Bounds on the spin states of a linear bridge between formally t₂g² and t₂g⁴ ions

The cluster has eight orbitals and 10 electrons, with model parameters in eV:
- ion A: orbitals xz, yz and xy at ε = −0.4, with yz raised by 0.5; U = 4, J = 0.6
- ligand L: orbitals x and y at ε = −6; U = 3, J = 0.6
- ion B: orbitals xz, yz and xy at ε = −7.8, with yz raised by 0.5; U = 4, J = 0.6
Each atom has Σ εᵢnᵢ + U Σ nᵢ↑nᵢ↓, plus Kanamori's (U − 5J/2)nᵢnⱼ − 2J Sᵢ·Sⱼ + J(c†ᵢ↑c†ᵢ↓cⱼ↓cⱼ↑ + h.c.) for each pair of its orbitals. The hopping −t Σσ (c†ᵢσ cⱼσ + h.c.) has t = 0.7 for A(xz)–L(x), A(yz)–L(y), B(xz)–L(x) and B(yz)–L(y).

E(S) is this finite model's lowest energy with total spin S, measured from −25.1 eV, the rounded minimum without hopping. Which spin is lowest, and how much of the Hilbert space does a proof need?

Bounds are rounded outwards (lower ones down, upper ones up, after a tiny safety margin that can shift even round values). Unless stated otherwise, differences and percentages come from the printed numbers, and those marked ≤ are rounded up.

Write n(s) for an atom with n electrons and spin s. The atomic multiplets used below are
- A: 1(1/2) at −0.4; 2(1) at 1.4 and 1.9; 2(0) at 2.6; 3(3/2) at 5.9; 3(1/2) at 7.519, 7.7 and 9.081
- L: 2(1) at −10.8; 3(1/2) at −12; 4(0) at −12
- B: 3(1/2) at −14.681; 4(1) at −14.5; 4(0) at −13.3; 5(1/2) at −10.5 and −10

Sort the states of spin S into classes by the multiplet on each atom. If a state's parts have lengths xₖ, then ⟨H⟩ ≥ Σ fₖxₖ² − 2Σ τₖₗxₖxₗ, where fₖ is class k's atomic energy and τₖₗ, for l < k, is the norm of the hopping between two classes. So this comparison matrix's lowest eigenvalue bounds E(S) from below. H also conserves the parity of the electron count in each of {A(xz), L(x), B(xz)}, {A(yz), L(y), B(yz)}, A(xy) and B(xy), so each parity sector can have its own matrix, and E(S) is at least the least of their bounds. Numerically a lowest state lies in (even, odd, odd, even) for S = 0, 1 and 2. There the matrix has 128 classes for S = 0, 148 classes for S = 1 and 50 classes for S = 2, of which the table lists the main ones.

class | A L B | f | τ to earlier rows, S = 0 | τ to earlier rows, S = 1 | τ to earlier rows, S = 2 | x² at the bound, S = 0 | true weight
1 | 2(1) 4(0) 4(1) | 0 | – | – | – | 0.897 | 0.900
2 | 2(0) 4(0) 4(1) | 1.2 | no such state | – | no such state | – | –
3 | 2(1) 4(0) 4(0) | 1.2 | no such state | – | no such state | – | –
4 | 1(1/2) 4(0) 5(1/2) | 2.2 | – | – | no such state | 0.005 | 0.004
5 | 2(1) 3(1/2) 5(1/2) | 4 | 0.700 to 1, 0.857 to 4 | 0.700 to 1, 0.700 to 3, 0.857 to 4 | 0.700 to 1 | 0.030 | 0.030
6 | 3(3/2) 4(0) 3(1/2) | 4.319 | no such state | – | – | – | –
7 | 2(1) 3(1/2) 5(1/2) | 1.4 − 12 − 10 + 25.1 = 4.5 | 0.700 to 1 | 0.700 to 1, 0.700 to 3 | 0.700 to 1 | 0.019 | 0.019
8 | 2(1) 3(1/2) 5(1/2) | 1.9 − 12 − 10.5 + 25.1 = 4.5 | 0.857 to 4 | 0.857 to 4 | – | 0.0004 | 0.0003
9 | 3(3/2) 3(1/2) 4(1) | 4.5 | 0.808 to 1 | 0.808 to 1, 0.776 to 6 | 0.808 to 1, 0.776 to 6 | 0.026 | 0.026
10 | 3(3/2) 3(1/2) 4(0) | 5.7 | no such state | 0.808 to 3, 0.448 to 6 | 0.448 to 6 | – | –
11 | 3(1/2) 3(1/2) 4(1) | 6.119 | 0.634 to 1 | 0.634 to 1, 0.634 to 2 | 0.634 to 1 | 0.010 | 0.010
12 | 3(1/2) 3(1/2) 4(1) | 6.3 | 0.572 to 1 | 0.572 to 1, 0.990 to 2 | 0.572 to 1 | 0.008 | 0.007
13 | 3(1/2) 3(1/2) 4(1) | 7.681 | 0.297 to 1 | 0.297 to 1, 0.297 to 2 | 0.297 to 1 | 0.001 | 0.001
14 | 3(3/2) 2(1) 5(1/2) | 9.7 | 0.808 to 5, 0.808 to 8, 0.700 to 9 | 0.808 to 5, 0.808 to 8, 0.700 to 9, 0.606 to 10 | 0.639 to 5, 0.639 to 8, 0.700 to 9, 0.606 to 10 | 0.0007 | 0.0007
the rest | … | … | … | … | … | 0.003 | 0.002

With their entries unrounded, the whole matrices' lowest eigenvalues are at least −0.5000, −0.5922 and −0.4946. Next, keep all states below a cut in f. Alone they give an upper bound. Keeping their coupling to the rest, whose own block is replaced by floors from its comparison matrix, gives a lower bound. For S = 0 the cuts keep 7, 36, 100, 325 and 572 of 1176 states. The last row is a verified diagonalization, and the others took 31 s in all.

method | E(0) | E(1) | E(2)
classes by charge alone | ≥ −0.7525 | ≥ −0.7522 | ≥ −0.5834
classes by multiplet | ≥ −0.6800 | ≥ −1.0443 | ≥ −0.6785
classes by multiplet and parity | ≥ −0.5000 | ≥ −0.5922 | ≥ −0.4946
cut at 1 eV | [−0.500, 0.001] | [−0.593, 0.001] | [−0.495, 0.001]
cut at 3 eV | [−0.500, 0.001] | [−0.593, 0.001] | [−0.495, 0.001]
cut at 6 eV | [−0.500, −0.356] | [−0.541, −0.354] | [−0.495, −0.350]
cut at 10 eV | [−0.4997, −0.4759] | [−0.4978, −0.4726] | [−0.4885, −0.4658]
cut at 16 eV | [−0.4960, −0.4917] | [−0.4921, −0.4879] | [−0.4836, −0.4799]
all states | [−0.49545, −0.49544] | [−0.49166, −0.49165] | [−0.48358, −0.48357]

For S = 0 the multiplet bound in the sector shown misses the last row's upper end by 0.00456 eV, or 0.92% of |E(0)|, which measures the gain from hopping. Making the true state's couplings between classes all negative accounts for 62% of the unrounded slack; that part is interference around loops of classes. Finer classes needn't help: for S = 1 and 2, splitting the charge classes by multiplet lowers the bound. The ground state is a singlet, as the same diagonalization puts the spins not shown at or above 2.185 eV, and the triplet is 3.78 to 3.80 meV higher. Given its upper bound, the rows down to the cut at 16 eV already exclude the other spins shown. Comparing the bounds by multiplet and parity with each other would wrongly favour S = 1. Successive intervals from S = 0 are in the ratio 1 : 2.13, where a Heisenberg coupling gives 1 : 2 and pure double exchange gives equal ones.

With every hopping scaled, the bound by multiplet and parity and a Lanczos vector give these brackets.

factor | E(0) | E(1) | E(2) | width/|E(0)|
0.25 | [−0.03157, −0.03155] | [−0.03194, −0.03153] | [−0.03155, −0.03150] | ≤0.07%
0.5 | [−0.12592, −0.12568] | [−0.1319, −0.1254] | [−0.12562, −0.12489] | 0.19%
1.5 | [−1.124, −1.093] | [−1.522, −1.078] | [−1.091, −1.039] | 2.8%
2 | [−2.026, −1.902] | [−2.930, −1.876] | [−1.900, −1.751] | 6.5%